Temple's bound for H₄³⁺ as a trigonal pyramid

Nuclei 1–3 (charge 1) are at height z = 0, 1.2 from the z axis, at azimuths 0°, 120° and 240°; nucleus 4 (charge 1) is at (0,0,2.4). They are held fixed. An electron in ℝ³, at distances r₁, …, r₄ from them, has H = −½Δ − 1/r₁ − 1/r₂ − 1/r₃ − 1/r₄ in atomic units. We enclose its ground energy E from a trial function's mean ⟨H⟩ and variance σ².

Bounds are rounded outwards (lower ones down, upper ones up), and gaps come from the printed numbers. Each basis's ⟨H⟩ and Eckart's numerator are rounded up, and ρ and Eckart's denominator down.

The point group C₃v makes the sites within {1–3} equivalent. The distances, which the sums use unrounded, are
site | to 1 | to 2 | to 3 | to 4 | others' charge/distance, summed | ⟨H⟩ in its 1s orbital
1 | 0 | 2.08 | 2.08 | 2.68 | 1.33 | −1.78
4 | 2.68 | 2.68 | 2.68 | 0 | 1.12 | −1.60

The ground state has no node, so the group leaves it unchanged, and all trial functions below are invariant too. If ρ is at most the next level of that symmetry, then ⟨(H−E)(H−ρ)⟩ ≥ 0, so E ≥ ⟨H⟩ − σ²/(ρ − ⟨H⟩) once ⟨H⟩ < ρ. Birman–Schwinger with N Sturmian shells on each of the 4 sites and a bounded tail certifies these floors under the first three such levels:
N | lowest | second | third | time
2 | −2.31 | −2.00 | −1.32 | 10 ms
4 | −2.13 | −1.57 | −0.991 | 10 ms
6 | −2.11 | −1.53 | −0.972 | 20 ms
8 | −2.11 | −1.52 | −0.969 | 50 ms
12 | −2.11 | −1.52 | −0.968 | 0.3 s
17 | −2.101 | −1.514 | −0.9670 | 4.3 s
So take ρ = −1.52.

As a first trial function u, add up
10e^(−0.6rᵢ²) + 5e^(−4rᵢ²) for i = 1–3;
5e^(−0.6r₄²) + 2e^(−4r₄²).
With T = −½Δ and V = T − H, normalized u has ⟨T⟩ = 0.663, ⟨V⟩ = 2.700, ‖Tu‖² = 1.334, 2⟨Tu,Vu⟩ = 5.239 and ⟨V²⟩ = 8.502. So ⟨H⟩ is in [−2.038, −2.037] and σ² = ‖Hu‖² − ⟨H⟩² ≈ 1.334 − 5.239 + 8.502 − 4.151, from unrounded integrals, is at most 0.447, which gives E ≥ −2.038 − 0.447/0.517 ≥ −2.91.

Now give each site Gaussians with exponents 0.03×2.5ʲ, j = 0–31 for s, 1–10 for p, 1–6 for d and 2–4 for f, and keep their combinations of that symmetry; the interval integrals take 2.0 s. Temple uses the Ritz vector, and Lehmann's bound is Temple's maximized over the basis, which grows in j or in angular momentum, whichever gives the smaller σ². The split is the percentage of σ² within 0.1 of a site, from 0.1 to 1, and beyond 1 (uncertified).
basis | size | ⟨H⟩ | σ² ≤ | split | Temple | Lehmann | its gap/(−E)
s, j≤3 | 8 | −2.013 | 0.501 | 32/51/17 | −3.03 | −2.92 | 43%
s, j≤6 | 14 | −2.054 | 0.325 | 64/21/15 | −2.67 | −2.57 | 25%
s, j≤10 | 22 | −2.056 | 0.137 | 36/27/37 | −2.32 | −2.28 | 11%
sp, j≤10 | 52 | −2.0985 | 0.0494 | 87/6/7 | −2.184 | −2.179 | 3.8%
sp, j≤15 | 62 | −2.0985 | 0.0107 | 43/23/34 | −2.117 | −2.116 | 0.83%
spd, j≤15 | 86 | −2.09997 | 0.00493 | 92/3/5 | −2.1085 | −2.1081 | 0.39%
spd, j≤20 | 96 | −2.09997 | 0.000861 | 54/18/28 | −2.1015 | −2.1013 | 0.063%
spd, j≤25 | 106 | −2.099979 | 0.000451 | 14/33/53 | −2.10076 | −2.10054 | 0.027%
spdf, j≤25 | 124 | −2.100022 | 7.79×10⁻⁵ | 65/15/20 | −2.10016 | −2.10014 | 0.0056%
spdf, j≤31 | 136 | −2.1000227 | 3.39×10⁻⁵ | 19/35/46 | −2.100082 | −2.100064 | 0.0020%
In the last row Temple's bound is 3.39×10⁻⁵/0.580 ≈ 5.8×10⁻⁵ under ⟨H⟩, and beats the Sturmian floor −2.101.

Raising the top exponent from 27940 to 2.7×10⁶ divides σ² by 5.7 and lifts Temple's bound by 0.0070, while the unrounded ⟨H⟩ moves by 6×10⁻⁹. A missing cusp costs variance in proportion to (charge × ψ)² at the site. The best ψ has |ψ| = 0.36 at {1–3} and |ψ| = 0.16 at {4}, which, counting every site, predicts shares of 94% and 6%; within 0.1 of the sites, the row spd, j≤15 has 93% and 7%.

Leaving out some of the 136 functions moves the two unrounded bounds as follows:
left out | ⟨H⟩ rises by | Lehmann falls by
j>10 | 5.7×10⁻⁶ | 0.069
exponents up to 0.075 | 1.4×10⁻⁶ | 6.6×10⁻⁶
p | 0.010 | 0.036
d | 0.0010 | 0.0056
f | 4.3×10⁻⁵ | 0.00040
those on {1–3} | 0.093 | 0.16
those on {4} | 0.0042 | 0.0022

With ρ = −2 from N = 2, Temple's last gap would be 0.00034 in place of 5.8×10⁻⁵. Lehmann's method with two levels under ρ = −0.967 gives E ≥ −2.100043. Its floor for the second level of this symmetry, with the second Ritz value, puts that level in [−1.512407, −1.512359], which is [0.587615, 0.587684] above E. By Eckart's inequality, at most (⟨H⟩ − E)/(ρ − E) ≤ 2.1×10⁻⁵/0.580 ≤ 3.7×10⁻⁵ of the last Ritz vector's squared norm lies outside the true state. Altogether −2.100043 ≤ E ≤ −2.1000227.